The saturation field of the Hubbard model on the square lattice of plaquettes

Spin-½ electrons move on an infinite two-dimensional lattice with sites A, B, C and D in each cell. Each cell's bonds, with the far end's cell offset in brackets, are of two types:
  α (in plaquettes): A–B, A–C, B–D, C–D, with t = 1
  β (between plaquettes): B–A(1,0), D–C(1,0), C–A(0,1), D–B(0,1), with t = 0.5
Each site has four bonds.

  H = −Σ_bonds t T_ij + Σ_sites (U/2) q_i²,

with T_ij = Σ_σ (c†_iσ c_jσ + h.c.) and q_i = n_i − 1. Here U = 4. There is n = 1 electron per site. A field adds −ω times the total Sᶻ. What is the least ω = ω_c at which the state with all spins up is a ground state?

Bounds are rounded outwards (lower ones down, upper ones up), and Lanczos's values of Δ up. Percentages come from the printed bounds.

A lower bound on ω_c. The polarized state cannot hop, and is an eigenstate of H with energy 0 per site. If one flipped spin changes H by Δ, a dilute gas of them wins for ω < −Δ. Apply S⁻_A − S⁻_B − S⁻_C + S⁻_D, summed over the cells R with phase exp(ik·R) at k = (0, 0). Lanczos's recursion from this state has the diagonal elements 0, 4, 4, 4, 4 and squared couplings 10, 11.6, 968/145, 42010/3509. Two vectors give Δ = 2 − √(4 + 10) ≤ −1.7416, and further ones −2.2654, −2.3789 and −2.4359.
A larger basis has every configuration, up to translation, that H reaches in a few steps from a flip within one site. With 100 of them, the lowest Δ is about −2.399 at k = (0, 0), −2.287 at (0, π/2), −2.126 at (0, π), −2.294 at (π/3, π/3), −2.036 at (2π/3, 2π/3), −2.016 at (π, π/2) and −1.860 at (π, π). At k = (0, 0) the proved bounds are:
steps | configurations | ω_c is at least
1 | 20 | 1.7416
2 | 52 | 2.2676
3 | 100 | 2.3990
4 | 164 | 2.4460
6 | 340 | 2.4705
9 | 724 | 2.4750
10 | 884 | 2.4752
The flip can also fall apart. A hole at k = (0, 0) changes H by at most −1.0000, and a distant down electron at k = (0, 0) by at most −1.0000, so ω_c ≥ 2, which is no better.

An upper bound. Spread the terms of one cell of H − ωSᶻ over equivalent places in a cluster operator h, or in several (I, II, …). The whole is then a positive sum of symmetric copies of these, so if all spins up is lowest in each, it is an exact ground state. The table has the least ω for which this was proved, with each type of term's total shared equally and with the shares optimized. In equal sharing, each of several clusters counts once for every symmetric copy that it has per cell. All sites are equivalent. Sites are named by position, so B10 is site B of cell (1,0).
row | sites | bonds | equal weights | optimized | excess over 2.4752 | seconds
(a) | A00 B00; B00 A10 | 1α; 1β | 6.247 | 4.325 | 75% | <0.1
(b) | B00 D00 A10 | 1α 1β | 4.776 | 3.773 | 52% | <0.1
(c) | B00 D00 A10 C10 | 2α 2β | 3.559 | 3.559 | 44% | <0.1
(d) | A00 B00 D00 A10 | 2α 1β | 4.681 | 3.465 | 40% | <0.1
(e) | A00 B00 C00 D00 A01 | 4α 1β | 4.222 | 3.308 | 34% | 0.3
(f) | B00 C00 D00 B01 C10 | 2α 2β | 5.615 | 3.276 | 32% | 0.2
(g) | A00 B00 C00 D00 A01 B01 | 5α 2β | 3.529 | 3.174 | 28% | 0.6
(h) | A00 B00 C00 D00 B01 C10 | 4α 2β | 4.239 | 3.150 | 27% | 0.8
(i) | A00 B00 C00 D00 A01 B01 C01 | 6α 2β | 3.950 | 3.084 | 25% | 3
(j) | A00 B00 C00 D00 A01 B01 C10 | 5α 3β | 3.897 | 3.060 | 24% | 4

Row (a), with sites numbered from 1 as listed, has bonds α 12 in I and β 12 in II. At ω = 4.33, take
  h on I = −4 T_12 + 5.333(q_1² + q_2²)/2 − 11.543(Sᶻ_1 + Sᶻ_2)/2.
  h on II = −2 T_12 + 2.667(q_1² + q_2²)/2 − 5.777(Sᶻ_1 + Sᶻ_2)/2.
All spins up has −5.7715 and −2.8885. With Sᶻ lower by ½, 1, 3/2, … the lowest levels exceed that by about 1.55, 0.005, 7.32, 11.54 on I; 0.78, 0.006, 3.67, 5.78 on II. So ω_c ≤ 4.33. The table's 4.325 has a separate certificate, not shown, with less rounded coefficients.

Row (b) has bonds α 12, β 13. At ω = 3.78, take
  h = −4 T_12 − 2 T_13 + 5.772 q_1² + 2.667 q_2² − 0.439 q_3² − 7.555 Sᶻ_1 − 5.04 Sᶻ_2 − 2.525 Sᶻ_3.
All spins up has −7.56. The levels exceed that by about 0.18, 0.01, 1.40, 3.04, 11.26, 15.12. So ω_c ≤ 3.78. The table's 3.773 has a separate certificate.

Row (g) has bonds α 12 13 24 34 56, β 35 46. At ω = 3.18, take
  h = −0.077 T_12 − 1.68(T_13 + T_24)/2 − 1.884 T_34 − 0.359 T_56 − 2(T_35 + T_46)/2 + 0.639(q_1² + q_2²)/2 + 5.888(q_3² + q_4²)/2 + 1.473(q_5² + q_6²)/2 − 1.934(Sᶻ_1 + Sᶻ_2)/2 − 7.915(Sᶻ_3 + Sᶻ_4)/2 − 2.871(Sᶻ_5 + Sᶻ_6)/2.
All spins up has −6.36. The levels exceed that by about 0.27, 0.004, 0.60, 0.78, 1.45, 1.64, 2.74, 3.13, 5.38, 6.23, 10.77, 12.72. So ω_c ≤ 3.18. The table's 3.174 has a separate certificate.

Row (h) has bonds α 12 13 24 34, β 45 46. At ω = 3.15, take
  h = −0.712(T_12 + T_13)/2 − 3.288(T_24 + T_34)/2 − 2(T_45 + T_46)/2 + 0.169 q_1² + 2.487(q_2² + q_3²)/2 + 4.488 q_4² + 0.856(q_5² + q_6²)/2 − 0.766 Sᶻ_1 − 4.297(Sᶻ_2 + Sᶻ_3)/2 − 5.534 Sᶻ_4 − 2.003(Sᶻ_5 + Sᶻ_6)/2.
All spins up has −6.3. The levels exceed that by about 0.23, 0.0004, 0.45, 0.65, 1.34, 1.53, 2.67, 3.16, 4.55, 5.01, 10.61, 12.60. So ω_c ≤ 3.15.

Row (j) is best, and equal weights reach only 3.529. Result: 2.4752 ≤ ω_c ≤ 3.06. So no larger complex can lie more than 0.5848 per flip below the best of the trial states. The upper bound comes from row (j), by a separate certificate that is not shown.